Temple and Lehmann bounds for a sum of two powers in the p wave

In the continuum in three dimensions, H = −∇² + V(r) (ħ = 1, mass ½), with V(r) = r⁴ + 4√r. Bound the lowest level E with ℓ = 1, using N-term polynomials in r times r² e^(−2.5r) or in r² times r² e^(−r²) as reduced radial functions. Errors are relative to the kinetic energy.

Bounds are rounded outwards (lower ones down, upper ones up), and Temple's parameter ρ is rounded down. Errors and the gap come from the printed numbers.

Temple's bound, E ≥ ⟨H⟩ − σ²/(ρ − ⟨H⟩) with σ² = ⟨H²⟩ − ⟨H⟩², follows from (H − E)(H − ρ) ≥ 0. It needs a ρ above ⟨H⟩ and no higher than the rest of this sector's spectrum. Interval arithmetic shows V ≥ −0.576 + 4.6656r². That harmonic potential, a constant plus b²r² with b = 2.16, adds b(4n + 5) to that constant for n nodes. It therefore has its second level at −0.576 + 2.16·9 ≈ 18.864, so take ρ = 18.8. For reference, node counting gives 11.21992718 < E < 11.21992719, with a kinetic energy near 5.11. The tables give the N-term Ritz upper bound, that state's variance and Temple bound, and Lehmann's lower bound. Brackets give errors from the middle of the node count's interval.

For u = r² e^(−2.5r), Hu/u = 10/r − 6.25 + 4√r + r⁴. ⟨1/r⟩ = 5/4 = 1.25, ⟨√r⟩ = 63√5 √π/256 ≈ 0.975350 and ⟨r⁴⟩ = 2.688, so ⟨H⟩ ≈ 12.8394. The square is 100/r² − 125/r + 80/√r + 39.0625 − 50√r + 16r + 20r³ − 12.5r⁴ + 8r^(9/2) + r⁸, so ⟨H²⟩ ≈ 208.3333 − 156.2500 + 86.6978 + 39.0625 − 48.7675 + 16.0000 + 33.6000 − 33.6000 + 28.4529 + 51.0935 ≈ 224.6225 and σ² ≈ 59.772. Temple subtracts 59.772/5.9606 ≈ 10.028.
With u normalized and ru added, the matrices of 1, H and H² are S ≈ [[1, 1], [1, 1.2]], H ≈ [[12.8394, 12.8799], [12.8799, 18.7558]] and G ≈ [[224.623, 250.884], [250.884, 560.562]]. From the unrounded entries, Ritz's equation is λ² − 42.0160λ + 374.602 ≈ 0. Lehmann's bound, the best Temple bound in the span, is the root below ρ of det(G − ρH − λ(H − ρS)), here λ² − 86.6708λ + 287.857 ≈ 0.
N | Ritz | its σ² | its Temple bound | Lehmann
1 | 12.84 (32%) | 59.77 | 2.81 (165%) | 2.81 (165%)
2 | 12.84 (32%) | 59.17 | 2.91 (163%) | 3.45 (152%)
3 | 11.67 (8.8%) | 49.8 | 4.68 (128%) | 8.65 (50%)
4 | 11.416 (3.8%) | 14.53 | 9.44 (35%) | 10.47 (15%)
6 | 11.279 (1.2%) | 25.14 | 7.93 (64%) | 10.76 (9.0%)
8 | 11.246 (0.51%) | 8.09 | 10.17 (21%) | 11.09 (2.5%)
At N = 8 (70 ms), the Ritz state's innermost 1% of probability carries 15% of σ², and its outermost 1% carries 80%.

For u = r² e^(−r²), Hu/u = 10 + 4√r − 4r² + r⁴. ⟨√r⟩ ≈ 1.0173946, ⟨r²⟩ = 5/4 = 1.25 and ⟨r⁴⟩ = 35/16 = 2.1875, so ⟨H⟩ ≈ 11.257078. The square is 100 + 80√r + 16r − 80r² − 32r^(5/2) + 36r⁴ + 8r^(9/2) − 8r⁶ + r⁸, so ⟨H²⟩ ≈ 100.0000 + 81.3916 + 17.0215 − 100.0000 − 44.7654 + 78.7500 + 20.9838 − 39.3750 + 13.5352 ≈ 127.5417 and σ² ≈ 0.8199. Temple subtracts 0.8199/7.543 ≈ 0.1087.
Adding r²u gives S ≈ [[1, 1.25], [1.25, 2.1875]], H ≈ [[11.2571, 14.2675], [14.2675, 31.2145]] and G ≈ [[127.542, 167.812], [167.812, 504.229]]. From the unrounded entries, Ritz's equation is λ² − 32.27285λ + 236.5146 ≈ 0. Lehmann's is λ² − 37.93665λ + 299.2465 ≈ 0.
N | Ritz | its σ² | its Temple bound | Lehmann
1 | 11.2571 (0.73%) | 0.820 | 11.148 (1.4%) | 11.148 (1.4%)
2 | 11.2508 (0.60%) | 0.634 | 11.166 (1.1%) | 11.186 (0.66%)
3 | 11.2218 (0.037%) | 0.0883 | 11.2101 (0.19%) | 11.2119 (0.16%)
4 | 11.220453 (0.010%) | 0.0209 | 11.2176 (0.046%) | 11.2179 (0.040%)
6 | 11.219961 (0.00066%) | 0.00282 | 11.21958 (0.0068%) | 11.21964 (0.0056%)
8 | 11.2199324 (0.00010%) | 0.000470 | 11.219870 (0.0011%) | 11.219872 (0.0011%)
At N = 8 (60 ms), the Ritz state's innermost 1% of probability carries 58% of σ², and its outermost 1% carries 11%. The node count's ρ = 20.38 would take Lehmann's bound to 11.219893 (0.00067%).

With ρ = 18.8, the tables give at best 11.219872 ≤ E ≤ 11.2199324, a gap of 0.0012%.